How many s, p, d, f and g electrons does Md²⁷⁺ have?

The mendelevium ion Md²⁷⁺ has 74 electrons and a fixed nucleus, with H = Σᵢ(−½∇ᵢ² − 101/rᵢ) + W (continuum, nonrelativistic, atomic units), where W sums 1/rᵢⱼ over 2701 pairs. Let n count the electrons with orbital angular momentum l. Bound ⟨n⟩ in an exact ground state, of energy E.

Bounds are rounded outwards (lower ones down, upper ones up). The gap and percentages come from the printed numbers.

The Hartree–Fock determinant [Xe] 4f¹⁴ 5d⁶ ⁵D gives E ≤ −31746. So for any number t, a lower bound L on H + tn gives, in the ground state, t⟨n⟩ ≥ L − E ≥ L + 31746. Smearing the 74 electrons to Gaussians of width s lowers their repulsion, and their difference from a screening charge (charges q shaped like exp(−r²/a²)) has a positive Coulomb energy. Dropping that square gives Onsager's inequality W ≥ Σᵢu(rᵢ) − D, with u(r) = maxₛ[Σq erf(r/√(a² + s²))/r − 1/(√(2π)s)] and D = ΣΣqq′/√(π(a² + a′²)). That leaves independent electrons, whose lowest levels we add up. At t = 0, (q, a) = (3.2, 0.019), (13.1, 0.068), (32.5, 0.2), (25, 0.47) gives D ≤ 10152.47 (the unrounded sum of self-energies near 215, 1007, 2107, 531 and cross terms near 670, 584, 192, 2274, 778, 1795). At a few radii, with one term for each Gaussian and the smeared electron's self-energy last, adding the terms as rounded:

r | best s | u(r) | screened charge 101 − ru
0.01 | 0.011 | 154 + 213 + 183 + 60 − 36 = 574 | 95.3
0.02 | 0.013 | 125 + 208 + 182 + 60 − 31 = 544 | 90.1
0.05 | 0.022 | 63.0 + 177.5 + 178.6 + 59.7 − 18.1 = 460.7 | 78.0
0.1 | 0.034 | 32.0 + 122.8 + 167.1 + 59.0 − 11.7 = 369.2 | 64.1
0.2 | 0.059 | 16.0 + 65.4 + 134.1 + 56.2 − 6.8 = 264.9 | 48.0
0.5 | 0.15 | 6.40 + 26.20 + 64.70 + 42.41 − 2.66 = 137.05 | 32.5
1 | 0.35 | 3.20 + 13.10 + 32.49 + 24.60 − 1.14 = 72.25 | 28.8

Lower bounds on the filled levels of −½∇² − 101/r + u are 1s² −4542.32, 2s² −831.74, 2p⁶ −810.16, 3s² −238.82, 3p⁶ −227.62, 3d¹⁰ −206.11, 4s² −83.85, 4p⁶ −78.39, 4d¹⁰ −68.00, 4f¹⁴ −53.51, 5s² −37.73, 5p⁶ −35.29, 5d⁶ −30.80, so E ≥ −22052.72 − 10152.47 ≥ −32206. That gap, 460 or 1.4% of the upper bound's size, gets divided by t, so t can't be small, while a large t distorts the atom.

The term tn shifts every level of one l by t, so t > 0 bounds the count from below and t < 0 from above. Each time the screening is refitted and the levels are refilled. An l that the determinant leaves empty is only lowered. The table has the best t of a round series, and, if that gives information, a smaller and a larger one.

l | t | L | count
s | 150 | −31184 | ≥ 3.7
s | 300 | −30449 | ≥ 4.3
s | 700 | −28849 | ≥ 4.1
s | −30 | −32586 | ≤ 28.0
s | −70 | −33448 | ≤ 24.4
s | −150 | −36393 | ≤ 31.0
p | 100 | −30636 | ≥ 11.1
p | 200 | −29436 | ≥ 11.5
p | 500 | −27545 | ≥ 8.4
p | −30 | −33047 | ≤ 43.4
p | −70 | −34470 | ≤ 39.0
p | −150 | −38621 | ≤ 45.9
d | 20 | −31771 | ≥ −1.3 (no information)
d | 50 | −31207 | ≥ 10.7
d | 100 | −30700 | ≥ 10.4
d | −20 | −32793 | ≤ 52.4
d | −50 | −33867 | ≤ 42.5
d | −100 | −36226 | ≤ 44.8
f | 20 | −31926 | ≥ −9.0 (no information)
f | 50 | −31694 | ≥ 1.0
f | 100 | −31694 | ≥ 0.5
f | −30 | −32923 | ≤ 39.3
f | −70 | −34157 | ≤ 34.5
f | −150 | −37734 | ≤ 40.0
g | −20 | −32278 | ≤ 26.6
g | −50 | −32758 | ≤ 20.3
g | −100 | −34372 | ≤ 26.3

With the s levels lowered by 70, (q, a) = (4, 0.022), (16.5, 0.081), (38.2, 0.25), (13.3, 1.9) gives D ≤ 8738.39 and, per electron, the lower bounds 1s² −4640.44, 2s² −926.57, 2p⁶ −835.16, 3s² −331.86, 3p⁶ −250.74, 3d¹⁰ −229.48, 4s² −173.24, 5s² −122.21, 6s² −100.59, 4p⁶ −97.84, 7s² −89.50, 4d¹⁰ −87.69, 8s² −83.26, 9s² −79.55, 10s² −77.22, 11s² −75.66, 12s² −74.56, 4f¹² −73.82, so H + tn ≥ −24709.30 − 8738.39 ≥ −33448. Compared with t = 0, the filling has 2 more in 6s, 2 more in 7s, 2 more in 8s, 2 more in 9s, 2 more in 10s, 2 more in 11s and 2 more in 12s, with 2 fewer in 4f, 6 fewer in 5p and 6 fewer in 5d. Hence the s count is ≤ (−33448 + 31746)/(−70) ≤ 24.4.

With the d levels raised by 50, (q, a) = (2.6, 0.017), (9.5, 0.057), (28.3, 0.16), (33.1, 0.47) gives D ≤ 9572.70 and, per electron, the lower bounds 1s² −4557.15, 2s² −844.95, 2p⁶ −823.90, 3s² −248.88, 3p⁶ −237.93, 3d¹⁰ −167.00, 4s² −90.76, 4p⁶ −85.39, 4f¹⁴ −61.07, 5s² −40.40, 5p⁶ −37.92, 5f¹⁴ −27.34, 4d² −25.23, so H + tn ≥ −21633.32 − 9572.70 ≥ −31207. Compared with t = 0, the filling has 14 more in 5f, with 8 fewer in 4d and 6 fewer in 5d. Hence the d count is ≥ (−31207 + 31746)/50 ≥ 10.7.

With the f levels lowered by 70, (q, a) = (3.8, 0.021), (13.7, 0.077), (30.1, 0.2), (25.6, 0.64) gives D ≤ 9093.58 and, per electron, the lower bounds 1s² −4568.52, 2s² −854.00, 2p⁶ −833.10, 3s² −256.80, 3p⁶ −245.83, 3d¹⁰ −224.94, 4f¹⁴ −138.01, 5f¹⁴ −101.53, 4s² −97.38, 4p⁶ −92.03, 6f¹⁰ −88.12, so H + tn ≥ −25063.32 − 9093.58 ≥ −34157. Compared with t = 0, the filling has 14 more in 5f and 10 more in 6f, with 10 fewer in 4d, 2 fewer in 5s, 6 fewer in 5p and 6 fewer in 5d. Hence the f count is ≤ (−34157 + 31746)/(−70) ≤ 34.5.

Taking the best rows, and that each count lies between 0 and 74:

l | determinant | certified
s | 2 + 2 + 2 + 2 + 2 | 4.3 to 24.4
p | 6 + 6 + 6 + 6 | 11.5 to 39.0
d | 10 + 10 + 6 | 10.7 to 42.5
f | 14 | 1.0 to 34.5
g | 0 | 0.0 to 20.3

The lower bounds account for 27.5 of the 74 electrons, or 37%. The table shows a positive mean count for s, p, d and f, and leaves that open for g.